Bosons with pair hopping on the kagome lattice at filling 1

Each site of the infinite kagome lattice (corner-sharing triangles) holds any number of bosons, n = b†b. A site has 4 neighbours.
H = −Σ_⟨ij⟩ K_ij + Σ u_i, with K_ij = b_i†b_j + (1/3)b_i†²b_j² + h.c. and u = 6n(n − 1).
Bound e, the lowest energy per site at mean density ⟨n⟩ = 1.

Bounds and percentage ranges are rounded outwards (lower ends down, upper ends up), and the tail's coefficients down. Gaps and other percentages come from the printed numbers.

Anderson's bound writes H as a sum of overlapping cluster Hamiltonians h, each at least its lowest level. Single bonds need no chemical potential here. Each h conserves N = Σ n, so small N can be diagonalized (levels at or near the minimum are rounded down, to certified floors). For the tail of large N, h is bounded by a sum of one-site floors, since K_ij ≤ κ_i + κ_j with κ = (2/3)n + (1/3)n².
A bond has h = −K₁₂ + ¼(u₁ + u₂). On |1, 1⟩, |2, 0⟩ (symmetrized) it is [0, −2; −2, 7/3]. For N = 0…2 the lowest levels are 0, −1, −1.1488. For whole n the floor is (7/6)n² − (13/6)n ≥ n − 2 on each end, so h ≥ N − 4, which is at least −1 from N = 3 on. So e ≥ 2 × (−1.1488) ≥ −2.298.

For the star of bonds around a site, let h be 0.6u − 1.87n at the centre, plus the mean of 0.4u − 0.21n − 2K over its 4 neighbours. For N = 0…10 the lowest levels are 0, −2.312, −2.946, −3.366, −3.591, −3.5939, −3.287, −2.716, −1.901, −0.843, 0.47. For whole n the floor is (44/15)n² − 6.8034n ≥ n − 4.8701 on the centre and (13/30)n² − 0.98584n ≥ n − 2.2384 on each of 4 tips, so h ≥ N − 13.8237, which is at least −2.8237 from N = 11 on. The stars add up to H with u replaced by u − 2.08n, so e ≥ 2.08 − 3.5939 ≥ −1.514.

Trial states bound e from above. The best Gutzwiller product of one-site states that was found has probabilities P(0), P(1), … ≈ 0.177, 0.659, 0.150, 0.013, 0.001, <0.001, … with |⟨b⟩| = 0.87. From its unrounded amplitudes, on-site energy 2.305 and hopping −3.336 give e ≤ −1.031. Products of clusters of 2 sites, holding 1/4 of the bonds, give −1.063. Those of 3 sites, holding 1/2 of the bonds, give −1.111.

In the table, a cluster's bonds first have equal weights within a class, each with its share of its ends. Then each u, n and bond gets its own weight. The chemical potential is optimized for every entry. Sectors up to the listed N are certified one by one, on symmetric states, which hold the lowest level by Perron–Frobenius. A double star is a bond and every bond that touches it. A star's rim is the bonds among its tips. 'With all neighbours' adds every adjacent site, and all bonds among them. An asterisk means that the tail's floor is reached, so a higher N could do better. Gaps from the reweighted bounds to −1.111 are relative to T = 3.31, the size of the hopping energy in the cluster product.
clusters | sites | N ≤ | states in the largest sector | e ≥ (equal) | e ≥ (reweighted) | gap | seconds
bonds | 2 | 24 | 13 | −2.298 | −2.298 | 36% | 0.1
triangles | 3 | 6 | 7 | −1.855 | −1.855 | 22% | 0.03
stars | 5 | 11 | 121 | −1.538 | −1.514 | 12% | 0.2
stars with their rims | 5 | 11 | 230 | −1.582 | −1.514 | 12% | 0.7
double stars | 7 | 15 | 9176 | −1.446 | −1.413 | 9.1% | 7
bonds with all neighbours | 7 | 15 | 9176 | −1.494 | −1.413 | 9.1% | 8
triangles with all neighbours | 9 | 19 | 74856 | −1.452 | −1.357* | 7.4% | 69

For the triangles with all neighbours, leaving the weights of n, of u or of the bonds unoptimized gives −1.395, −1.438 or −1.450. With all weights free, also making equivalent sites agree on every P(n) up to n = 4 adds nothing visible. Thus −1.357 ≤ e ≤ −1.111, and the Gutzwiller bound is too high by 2.4% to 9.9% of T.

With the hopping scaled by s, using reweighted stars with their rims:
s | e ≥ | Gutzwiller e ≤ | its largest |⟨b⟩|
1/4 | −0.053 | 0.000 | 0
1/2 | −0.270 | 0.000 | 0
3/4 | −0.757 | −0.312 | 0.74
5/4 | −2.446 | −1.943 | 0.92
As e is concave in s, the true hopping energy at s = 1 is at least (−2.446 + 1.111)/0.25 = −5.34 and at most (−1.111 + 0.27)/0.5 = −1.682.